Temple's bound with a proved gap for a 12-site piece of the triangular lattice in the Hubbard model

The sites, with one orbital each, lie on a triangular grid:

       1
 2   3   4
   5   6   7   8   9
            10  11  12

The 20 nearest-neighbour bonds are 2–3–4, 5–6–7–8–9, 10–11–12, 1–3, 1–4, 2–5, 3–5, 3–6, 4–6, 4–7, 7–10, 8–10, 8–11, 9–11 and 9–12. The Hamiltonian is H = −t Σ hᵢⱼ + U Σ nᵢ↑nᵢ↓, where hᵢⱼ = Σσ (c†ᵢσ cⱼσ + h.c.) hops along a bond. Here t = 1 and U = 2, so energies are in units of t.

With three electrons and total spin 1/2, this finite lattice model has 572 multiplets, with energies E₀ ≤ E₁ ≤ …. We bound E₀ from both sides, using only products of the Hamiltonian with vectors.

Bounds are rounded outwards: lower ones (including Temple's ρ) down, and upper ones (the mean energies) up. Differences and percentages come from the printed numbers.

Temple's inequality says that a state with mean energy m and variance σ² gives E₀ ≥ m − σ²/(ρ − m), provided that m < ρ ≤ E₁. It follows from ⟨(H − E₀)(H − ρ)⟩ ≥ 0. A Ritz value for E₁ is an upper bound, so it can't serve as ρ. But the repulsion is positive, so no level Eⱼ falls as U grows, and at U = 0 all are known. The one-electron levels are −3.5969, −3.0475, −1.4920, −0.9125, −0.2965, 0.4583, 0.6810, 1.1870, 1.5144, 1.6022, 1.7625 and 2.1399. Listing their occupations from the lowest up, the free doublets begin:

level | occupations | energy
E₀ | 21 | −10.2413
E₁ | 12 | −9.6919
E₂ | 201 | −8.6858
E₃–E₄ | 111 | −8.1364
E₅ | 2001 | −8.1063

So ρ = −9.692 is valid at U = 2. The trial states are Lanczos vectors grown from the free ground doublet, which has Σ⟨nᵢ↑nᵢ↓⟩ = 0.0039 + 0.0026 + 0.0466 + 0.0284 + 0.0103 + 0.0329 + 0.0189 + 0.0185 + 0.0047 + 0.0090 + 0.0121 + 0.0010 = 0.1889, and so m ≈ −10.2413 + 2×0.1889. The tridiagonal matrix begins with −9.86, −0.10, −3.38, −2.92, −2.99 on its diagonal and 0.78, 2.32, 2.27, 3.04 beside it. Lehmann's bound is Temple's for the vector of the same Krylov space that makes it highest. Widths are shares of the 0.0697 that m gains in all.

Lanczos steps | m ≥ E₀ | σ² | ρ − m | Temple | width | Lehmann | width
0 | −9.863 | 0.613 | 0.171 | −13.5 | 5218% | −13.5 | 5218%
1 | −9.9259 | 0.0339 | 0.2339 | −10.08 | 221% | −10.07 | 207%
2 | −9.931 | 0.00482 | 0.239 | −9.952 | 30% | −9.949 | 26%
3 | −9.9323 | 0.00118 | 0.2403 | −9.9373 | 7.2% | −9.9362 | 5.6%
4 | −9.9325 | 0.000436 | 0.2405 | −9.9344 | 2.7% | −9.9338 | 1.9%
6 | −9.93264 | 0.000065 | 0.24064 | −9.93292 | 0.40% | −9.93282 | 0.26%
8 | −9.932670 | 0.000036 | 0.240670 | −9.93282 | 0.22% | −9.932717 | 0.067%
10 | −9.9326806 | 0.0000093 | 0.2406806 | −9.932720 | 0.057% | −9.932696 | 0.022%

Taking E₀ ≈ −9.9326806, after one step the upper bound is off by 0.0068 and Temple's by 0.15. The inequality allows the admixed states to sit at ρ, 0.241 above E₀, while their typical excitation energy σ²/(m − E₀) is 0.0339/0.0068 ≈ 5.0. The numerical E₁ ≈ −9.376 in place of ρ would narrow Temple's last bracket by a factor of 2.31. Temple's last bound is −9.932720, and Lehmann's best gives −9.932696 ≤ E₀ ≤ −9.9326806. This doublet is nondegenerate, with the next at least 0.2406806 higher.